Thermal correlation of the spin-½ XY antiferromagnet on the triangular lattice at T = 8

The infinite triangular lattice has a site at each integer (x,y). Bonds join sites that differ by (1,0), (0,1) or (1,−1). Each site has Pauli matrices X, Y, Z, and H is the sum of XᵢXⱼ + YᵢYⱼ over bonds. Bound ⟨X₁X₂⟩, where spin 1 is on the site at (0,0) and spin 2 is on the site at (1,0), in any equilibrium state at temperature T = 8 that has all of H's symmetries.

Bounds are rounded outwards (lower ones down, upper ones up), and the gaps between them come from the printed numbers.

In equilibrium no local operator a can lower the free energy, which gives the energy–entropy balance ⟨a†[H,a]⟩/T ≥ ⟨a†a⟩ ln(⟨a†a⟩/⟨aa†⟩). The right side is convex, and so at least its tangent (1 + t)⟨a†a⟩ − c⟨aa†⟩ whenever c ≥ eᵗ.

Number the nearby sites 3 = (−1,0), 4 = (0,1), 5 = (0,−1), 6 = (1,−1), 7 = (−1,1), 8 = (2,0), 9 = (1,1), 10 = (2,−1). Then [H, X₁] = −2iZ₁Y₂ − 2iZ₁Y₃ − 2iZ₁Y₄ − 2iZ₁Y₅ − 2iZ₁Y₆ − 2iZ₁Y₇ and [H, Z₁] = −2iY₁X₂ − 2iY₁X₃ + 2iX₁Y₂ + 2iX₁Y₃ − 2iY₁X₄ − 2iY₁X₅ + 2iX₁Y₄ + 2iX₁Y₅ − 2iY₁X₆ − 2iY₁X₇ + 2iX₁Y₆ + 2iX₁Y₇, and so on. Symmetry, with complex conjugation, reduces the averages needed below to m₁ = ⟨X₁X₂⟩. Each inequality is scaled to whole numbers.

For a lower bound:
The positive operator (1 + X₂X₄)(1 + X₁X₄) gives 1 + 3m₁ ≥ 0.
So m₁ ≥ −1/3.

For an upper bound:
a = Z₂ has ⟨a†a⟩ = 1, ⟨aa†⟩ = 1 and ⟨a†[H,a]⟩ = −24m₁, and with t = 0, c = 1 gives −m₁ ≥ 0.
So m₁ ≤ 0.

Imposing this for every a on k connected sites, at 12 equally spaced t up to ±1.1, with stationarity and positive density matrices on k + 1 sites, is a semidefinite program. Gaps are relative to the size of a 14-site cluster's uncertified −0.096.
k | shapes of k sites | unknown averages | m₁ ≥ | m₁ ≤ | gap | time
1 | 1 | 2 | −1.000 | 0.002 | 1044% | 0.1 s
2 | 1 | 6 | −0.319 | −0.051 | 279% | 0.1 s
3 | 3 | 71 | −0.183 | −0.060 | 128% | 2 s

At k = 3, the range is [−0.334, 0.636] without the balance inequalities, [−0.311, −0.060] with only the negative t, [−0.183, −0.054] with only the positive t, and [−0.192, −0.059] with four t up to ±0.9. Leaving out stationarity changes neither end by as much as 0.001. At other temperatures, with the t spaced to suit, it is [−0.035, −0.025] at T = 32, [−0.078, −0.041] at T = 16, [−0.309, −0.078] at T = 4 and [−0.334, −0.091] at T = 2.